A trapped particle with a non-parabolic dispersion

(a) A particle in four dimensions has the energy K + 9r², with ħ = 1 and K = 36p⁴ − 18p², where p is the size of its momentum. Enclose its lowest level with angular momentum ℓ = 1, written 9E₀.
(b) As in (a), with K = 81p⁴ − 18p².

Bounds are rounded outwards (lower ones down, upper ones up). Gaps and percentages come from the rounded numbers as printed.

(a) In momentum space the trap acts as the kinetic energy and K as the potential. Renaming p as r and dividing by 9 gives H = −∇² + V. Here V = 4r⁴ − 2r². Writing ψ = rYf(r), with Y a spherical harmonic, makes f a radial function in 6 dimensions, with ∇²f = f″ + 5f′/r and weight r⁵.

For real W(r), integrating ‖f′ + Wf‖² by parts gives H = A†A + U, with A = d/dr + W and U = V + div W − W², where div W = W′ + 5W/r (it is enough to treat f that vanish near r = 0). As A†A ≥ 0, E₀ ≥ inf U, and a number lies under U if the difference can be written with no negative term.

With W = ar, U = 4r⁴ − (a² + 2)r² + 6a, and inf U is largest near a = 2.66. For W = 5r/2,
  div W = 15 and W² = 25r²/4
  U = 4r⁴ − 33r²/4 + 15
  U − 32/3 = 4r⁴ − 33r²/4 + 13/3 = 4(r² − 33/32)² + 61/768 ≥ 0
so E₀ ≥ 32/3 > 10.666.

With W = br² + a, U = (4 − b²)r⁴ − (2ab + 2)r² + 7br − a² + 5a/r, and inf U is largest near a = 0.816 and b = 1.93. For W = 48r²/25 + 21/25,
  div W = 336r/25 + 21/(5r) and W² = 2304r⁴/625 + 2016r²/625 + 441/625
  U = 196r⁴/625 − 3266r²/625 + 336r/25 − 441/625 + 21/(5r)
  r(U − 601/50) = 196r⁵/625 − 3266r³/625 + 336r²/25 − 15907r/1250 + 21/5 = (r − 1)²[(196/625)r(r − 3/2)² + (196/125)(r − 8/5)² + 17r/625 + 313/25000] + (1083/5000)(r − 17/19)² ≥ 0
so E₀ ≥ 601/50 = 12.02.

Upper bound. The mean energy of any trial state is at least E₀. The state f = e^(−ar²/2) has ⟨rⁿ⁺²⟩/⟨rⁿ⟩ = (n + 6)/(2a), and kinetic energy 3a. So ⟨H⟩ = 3a + 48/a² − 6/a, which has a minimum near a = 2.97, and a = 3 gives E₀ ≤ 9 + 16/3 − 2 = 37/3 < 12.334.

A more flexible state does better. Take f = (1 + 3r²/2)φ with φ = e^(−2r²), so that f′/φ = −6r³ − r. Averaging over the normalized φ², ⟨rⁿ⁺²⟩/⟨rⁿ⟩ = (n + 6)/8, so ⟨r²⟩ = 3/4, ⟨r⁴⟩ = 3/4, ⟨r⁶⟩ = 15/16 and ⟨r⁸⟩ = 45/32. Then
  norm = ⟨9r⁴/4 + 3r² + 1⟩ = 27/16 + 9/4 + 1 = 79/16
  kinetic = ⟨36r⁶ + 12r⁴ + r²⟩ = 135/4 + 9 + 3/4 = 87/2
  potential = ⟨9r⁸ + 15r⁶/2 − 2r⁴ − 2r²⟩ = 405/32 + 225/32 − 3/2 − 3/2 = 267/16
and E₀ ≤ (87/2 + 267/16)/(79/16) = 963/79 < 12.190.

So 12.020 ≤ E₀ ≤ 12.190, a gap of 1.4% of the height above the bottom of the well (12.4). Numerically (uncertified) E₀ ≈ 12.1767. On the same scale the lower bounds 10.666 and 12.020 miss it by 12% and 1.3%, and the upper bounds 12.334 and 12.190 by 1.3% and 0.11%.

(b) Here V = 9r⁴ − 2r².

With W = ar, U = 9r⁴ − (a² + 2)r² + 6a, and inf U is largest near a = 3.60. For W = 7r/2,
  div W = 21 and W² = 49r²/4
  U = 9r⁴ − 57r²/4 + 21
  U − 46/3 = 9r⁴ − 57r²/4 + 17/3 = 9(r² − 19/24)² + 5/192 ≥ 0
so E₀ ≥ 46/3 > 15.333.

With W = br² + a, U = (9 − b²)r⁴ − (2ab + 2)r² + 7br − a² + 5a/r, and inf U is largest near a = 1.05 and b = 2.93. For W = 117r²/40 + 41/40,
  div W = 819r/40 + 41/(8r) and W² = 13689r⁴/1600 + 4797r²/800 + 1681/1600
  U = 711r⁴/1600 − 6397r²/800 + 819r/40 − 1681/1600 + 41/(8r)
  r(U − 67/4) = 711r⁵/1600 − 6397r³/800 + 819r²/40 − 28481r/1600 + 41/8 = (r − 3/4)²[(r − 2)²(711r/1600 + 325/144) + (1/8)(r − 2/3)² + 731r/10800 + 1/36] + 1789r⁴/28800 + 1343r³/138240 ≥ 0
so E₀ ≥ 67/4 = 16.75.

Upper bound. The state f = e^(−ar²/2) has ⟨rⁿ⁺²⟩/⟨rⁿ⟩ = (n + 6)/(2a), and kinetic energy 3a. So ⟨H⟩ = 3a + 108/a² − 6/a, which has a minimum near a = 4.00, and a = 4 gives E₀ ≤ 12 + 27/4 − 3/2 = 69/4 = 17.25.

A more flexible state does better. Take f = (1 + 2r²)φ with φ = e^(−8r²/3), so that f′/φ = −32r³/3 − 4r/3. Averaging over the normalized φ², ⟨rⁿ⁺²⟩/⟨rⁿ⟩ = 3(n + 6)/32, so ⟨r²⟩ = 9/16, ⟨r⁴⟩ = 27/64, ⟨r⁶⟩ = 405/1024 and ⟨r⁸⟩ = 3645/8192. Then
  norm = ⟨4r⁴ + 4r² + 1⟩ = 27/16 + 9/4 + 1 = 79/16
  kinetic = ⟨1024r⁶/9 + 256r⁴/9 + 16r²/9⟩ = 45 + 12 + 1 = 58
  potential = ⟨36r⁸ + 28r⁶ + r⁴ − 2r²⟩ = 32805/2048 + 2835/256 + 27/64 − 9/8 = 54045/2048
and E₀ ≤ (58 + 54045/2048)/(79/16) < 17.092.

So 16.750 ≤ E₀ ≤ 17.092, a gap of 2.0% of the height above the bottom of the well (17.2). Numerically (uncertified) E₀ ≈ 17.0718. On the same scale the lower bounds 15.333 and 16.750 miss it by 10% and 1.9%, and the upper bounds 17.250 and 17.092 by 1.0% and 0.12%.